Forces and potentials from energy bounds for ¹Ag, ³B₃u and ³B₂u in two electrons on four charges 1/2 (60° rhombus, R = 3 bohr)

Two electrons move in the continuum around fixed point charges: X(1), X(2), X(3) and X(4) go round a rhombus of side R, whose angle at X(1) is 60°, where R = 3. In atomic units Ĥ = h₁ + h₂ + 1/r₁₂, with h = −∇²/2 − (1/2)/r_X(1) − (1/2)/r_X(2) − (1/2)/r_X(3) − (1/2)/r_X(4). Energies omit the Coulomb energy among the centres, 5·(1/4)/3 + (1/4)/5.196 ≈ 0.465. The point group is D2h, with X(1) at (2.60, 0, 0), X(2) at (0, 1.50, 0), X(3) at (−2.60, 0, 0) and X(4) at (0, −1.50, 0). In each of the sectors ¹Ag (totally symmetric), ³B₃u (transforming like x) and ³B₂u (transforming like y), the levels are E₀ ≤ E₁ ≤ …, with each multiplet counted once. What does an enclosure of E₀ prove about the exact state?

Bounds are rounded outwards (lower ones and ρ down, upper ones up), and the factor 2λ + 2c − s is rounded up. Relative widths come from the printed numbers.

Certified lower bounds on the levels of h include −0.6729 (1ag), −0.4661 (1b₃u), −0.4199 (1b₂u), −0.3010 (2ag), −0.2021 (2b₃u), −0.1974 (2b₂u), −0.1322 (3b₃u) and −0.1303 (3b₂u). Their sums bound the levels of Ĥ, as the repulsion is positive. Bazley's projection, 1/r₁₂ ≥ (Q r₁₂ Q)⁻¹ with Q spanned by the pairs of 40 orbitals, restores part of it:

sector | some low configurations without repulsion | Bazley's E₀ ≥ | Bazley's E₁ ≥
¹Ag | (1ag)² −1.3458, 1ag 2ag −0.9739, (1b₃u)² −0.9322 | −1.0048 | −0.7661
³B₃u | 1ag 1b₃u −1.1390, 1ag 2b₃u −0.8750, 1ag 3b₃u −0.8051 | −0.9036 | −0.7639
³B₂u | 1ag 1b₂u −1.0928, 1ag 2b₂u −0.8703, 1ag 3b₂u −0.8032 | −0.8501 | −0.7639

A normalized ψ of K correlated Gaussians has λ = ⟨Ĥ⟩ and r = (Ĥ − λ)ψ. Even with half its kinetic energy, h is certified to stay above −0.84. So with T the electrons' kinetic energy and any s > 0, Ĥ + c ≥ (T + s)/2 for c = 1.68 + s/2. Given ρ ≤ E₁ and μ ≥ ⟨r|(Ĥ + c)⁻¹|r⟩, the weighted Temple inequality bounds λ − E₀ by ε = μ(ρ + c)/(ρ − λ). Where Bazley's bound on E₀ is closer, ε is the distance to that. The part χ of ψ orthogonal to the exact state lies above ρ and has ⟨χ|Ĥ − E₀|χ⟩ ≤ ε, so ‖χ‖² ≤ b = ε/(ρ − λ) and ⟨χ|T|χ⟩ ≤ τ = 2ε + (2λ + 2c − s)b. By hydrogen's inequality ⟨χ|1/r|χ⟩ ≤ ‖χ‖‖∇χ‖, its 1/r₁₂ is at most √(bτ), and its Σ1/r over both electrons twice that. For an operator A ≥ 0, √⟨A⟩ obeys the triangle inequality, so the exact mean lies between the two values (√⟨ψ|A|ψ⟩ ± √⟨χ|A|χ⟩)², once the larger is divided by 1 − b. Each step is rounded outwards, with μ covering the rounding of λ, and each ± has one more unit in its last digit for the rounding of the root before it.

¹Ag has ρ = −0.767, s = 0.5 and c = 1.93. Some smaller bases give:

K | λ | μ | ε | b | τ | √(T in ψ) ± √τ | exact T
32 | −0.999763 | 0.000148 | 0.000740 | 0.00318 | 0.00584 | 0.6016 ± 0.0766 | [0.27, 0.47]
64 | −0.9998124 | 1.78×10⁻⁵ | 0.0000890 | 0.000383 | 0.000703 | 0.6017 ± 0.0267 | [0.330, 0.396]
128 | −0.99981810 | 1.89×10⁻⁶ | 0.00000945 | 4.06×10⁻⁵ | 7.46×10⁻⁵ | 0.60171 ± 0.00865 | [0.351, 0.373]

At K = 256 (140 s), λ = −0.99981870 and μ = 2.18×10⁻⁷. Rounding up, ε = 0.00000109, b = 0.00000109/0.23281870 = 4.69×10⁻⁶, τ = 2·0.00000109 + 1.37·4.69×10⁻⁶ = 8.61×10⁻⁶ and √(bτ) = 6.36×10⁻⁶.

A | mean in ψ | its root ± √(bound in χ) | exact mean | relative width
T | 0.362051 | 0.60171 ± 0.00295 | [0.3585, 0.3657] | 2.0%
1/r₁₂ | 0.288348 | 0.53698 ± 0.00254 | [0.2856, 0.2911] | 1.9%
Σ1/r_X(1) | 0.756390 | 0.86971 ± 0.00358 | [0.750, 0.763] | 1.7%
Σ1/r_X(2) | 0.893828 | 0.94542 ± 0.00358 | [0.887, 0.901] | 1.6%

³B₃u has ρ = −0.764, s = 0.5 and c = 1.93. Some smaller bases give:

K | λ | μ | ε | b | τ | √(T in ψ) ± √τ | exact T
32 | −0.90186 | 0.000123 | 0.00105 | 0.00762 | 0.0140 | 0.666 ± 0.120 | [0.29, 0.63]
64 | −0.901906 | 1.31×10⁻⁵ | 0.000111 | 0.000805 | 0.00148 | 0.6665 ± 0.0386 | [0.39, 0.50]
128 | −0.9019103 | 1.39×10⁻⁶ | 0.0000118 | 8.56×10⁻⁵ | 0.000158 | 0.6665 ± 0.0127 | [0.427, 0.462]

At K = 256 (130 s), λ = −0.90191078 and μ = 1.86×10⁻⁷. Rounding up, ε = 0.00000158, b = 0.00000158/0.13791078 = 1.15×10⁻⁵, τ = 2·0.00000158 + 1.56·1.15×10⁻⁵ = 2.11×10⁻⁵ and √(bτ) = 1.56×10⁻⁵.

A | mean in ψ | its root ± √(bound in χ) | exact mean | relative width
T | 0.444192 | 0.66648 ± 0.00461 | [0.438, 0.451] | 2.9%
1/r₁₂ | 0.217393 | 0.46625 ± 0.00396 | [0.2137, 0.2211] | 3.4%
Σ1/r_X(1) | 0.806413 | 0.89801 ± 0.00560 | [0.796, 0.817] | 2.6%
Σ1/r_X(2) | 0.757083 | 0.87011 ± 0.00560 | [0.747, 0.767] | 2.6%

³B₂u has ρ = −0.764, s = 0.5 and c = 1.93. Some smaller bases give:

K | λ | μ | ε | b | τ | √(T in ψ) ± √τ | exact T
32 | −0.84797 | 0.000146 | 0.00203 | 0.0242 | 0.0445 | 0.646 ± 0.212 | [0.18, 0.76]
64 | −0.848028 | 2.03×10⁻⁵ | 0.000282 | 0.00336 | 0.00618 | 0.6457 ± 0.0788 | [0.32, 0.53]
128 | −0.8480352 | 2.77×10⁻⁶ | 0.0000385 | 0.000459 | 0.000844 | 0.6457 ± 0.0292 | [0.380, 0.456]

At K = 256 (120 s), λ = −0.84803615 and μ = 5.53×10⁻⁷. Rounding up, ε = 0.00000768, b = 0.00000768/0.08403615 = 9.14×10⁻⁵, τ = 2·0.00000768 + 1.67·9.14×10⁻⁵ = 0.000168 and √(bτ) = 0.000124.

A | mean in ψ | its root ± √(bound in χ) | exact mean | relative width
T | 0.41693 | 0.6457 ± 0.0131 | [0.400, 0.435] | 8.4%
1/r₁₂ | 0.22005 | 0.4691 ± 0.0113 | [0.209, 0.231] | 10%
Σ1/r_X(1) | 0.62757 | 0.7922 ± 0.0159 | [0.602, 0.654] | 8.3%
Σ1/r_X(2) | 0.85746 | 0.9260 ± 0.0159 | [0.828, 0.888] | 7.0%

The total energy E is E₀ ∈ [λ − ε, λ] plus the centres' own [0.4647, 0.4648]. The virial theorem gives the force on a uniform stretch, −R dE/dR = E + ⟨T⟩:

state | E | E + ⟨T⟩ | dE/dR | the frame tends to
¹Ag | [−0.5352, −0.5350] | [−0.1767, −0.1693] | [0.0564, 0.0589] | shrink
³B₃u | [−0.4373, −0.4371] | [0.0007, 0.0139] | [−0.0047, −0.0002] | expand
³B₂u | [−0.3834, −0.3832] | [0.0166, 0.0518] | [−0.018, −0.005] | expand

The exact means are ordered (with overlapping ones in braces) as follows.
T: ¹Ag < ³B₂u < ³B₃u
1/r₁₂: {³B₂u, ³B₃u} < ¹Ag
Σ1/r_X(1): ³B₂u < ¹Ag < ³B₃u
Σ1/r_X(2): ³B₃u < {³B₂u, ¹Ag}